The scattering parameter of the potential 1/(1 + r²)^(5/2) in four dimensions, ℓ = 0, bounded by its Born series

In the continuum in four dimensions, H = −∇² + g v(r) (ħ = 1, mass ½), with v(r) = 1/(1 + r²)^(5/2). At zero energy and ℓ = 0 the radial function R approaches 1 − a/r². How tightly do N Born terms confine a at g = 30 and g = −6.8, and what changes with v divided by 1 + r²?

Bounds are rounded outwards (lower ones down, upper ones up), as is the limit on the eigenvalues x, but coefficients in formulas go to the nearest. Percentages, except shares of μ, come from the printed numbers.

In the Born series a = m₀g − m₁g² + m₂g³ − …, each order inserts v and the zero-energy Green function 1/(2 max(r, s)²) once more. Piecewise Taylor polynomials enclose these nested integrals in 3.1 s:

m₀ = ∫ r³ v dr/2 = 1/3 ≈ 0.3333333
m₁ ≈ 0.01388889, m₂ ≈ 0.001090427, m₃ ≈ 0.00009341409, m₄ ≈ 8.171471×10⁻⁶, m₅ ≈ 7.189687×10⁻⁷, m₆ ≈ 6.336711×10⁻⁸

These are moments of a positive measure μ on the eigenvalues x of the Birman–Schwinger kernel K = √v (−∇²)⁻¹ √v, and a = ∫ g dμ/(1 + gx). Here Tr K = 1/6 ≈ 0.16667 and Tr K² ≈ 0.0088268, which exceeds each x², so 0 < x < 1/10.6. For g > −10.6, Jensen's inequality for dμ shows that 0.333333g/(1 + 0.0416667g) is below a for repulsion and above it for attraction. For x dμ it gives a ≤ 0.333333g − 0.0138889g²/(1 + 0.0785108g). For (1 − 10.6x)dμ, whose mean is (m₁ − 10.6m₂)/(m₀ − 10.6m₁) ≈ 0.0125213, it gives a ≥ 0.214593g/(1 + 0.0125213g) + 0.118740g/(1 + 5g/53). With m₀m₂ − m₁² ≈ 0.00017057, m₀m₃ − m₁m₂ ≈ 0.000015993 and m₁m₃ − m₂² ≈ 1.0839×10⁻⁷, the two-point Gauss rule sharpens the first formula to (0.333333g + 0.0173647g²)/(1 + 0.0937608g + 0.000635417g²). Decimals are shown rounded, while these formulas, the Born sums and the bounds use unrounded ones. The tables use such rules for N moments, fixing nodes at the ends of the range as needed (Radau, Lobatto), and gaps are relative to a as found by direct integration.

At g = 30 the series diverges, its radius being below m₀/m₁ ≈ 24.00:
N | Born sum | lower | upper | gap
1 | 10.00 | 2.61 | 10.00 | 125%
2 | −2.500 | 4.44 | 6.74 | 39%
3 | 26.94 | 5.60 | 6.28 | 11%
4 | −48.72 | 5.844 | 6.06 | 3.6%
5 | 149.8 | 5.885 | 5.947 | 1.0%
6 | −374.3 | 5.9316 | 5.9421 | 0.18%
7 | 1012 | 5.9323 | 5.93397 | 0.028%
Direct integration (uncertified) gives 5.93375, so the upper bound has 58% of the slack at N = 4.

At g = −6.8 the sector has no bound state, since 6.8 < 10.6:
N | Born sum | lower | upper | gap
1 | −2.267 | −6.33 | −2.26 | 109%
2 | −2.909 | −4.06 | −3.16 | 24%
3 | −3.252 | −3.848 | −3.64 | 5.5%
4 | −3.451 | −3.786 | −3.735 | 1.4%
5 | −3.570 | −3.759 | −3.74706 | 0.32%
6 | −3.641 | −3.7489 | −3.747764 | 0.030%
7 | −3.684 | −3.747863 | −3.7478016 | 0.0016%
Direct integration (uncertified) gives −3.7478030, so the four-term sum misses by 7.9% and the Gauss rule by 0.34%.

With v divided by 1 + r²:
m₀ = ∫ r³ v dr/2 = 1/15 ≈ 0.06666667
m₁ ≈ 0.002500000, m₂ ≈ 0.0001290749, m₃ ≈ 7.032903×10⁻⁶
Now Tr K = 0.1 and Tr K² ≈ 0.0034320, so 0 < x < 1/17. For g > −17, 0.0307881g/(1 + 0.0126508g) + 0.0358786g/(1 + g/17) ≤ a ≤ 0.0666667g − 0.00250000g²/(1 + 0.0516299g). At g = 30 that is 1.058 ≤ a ≤ 1.118, around the integrated 1.0848, a gap of 5.5% instead of 11%. The Gauss rule (0.0666667g + 0.00163797g²)/(1 + 0.0620695g + 0.000391484g²) gives a ≥ 1.0808. Numerically, the largest x is 1/18.03 instead of 1/11.34, and its share of μ 61% instead of 40%.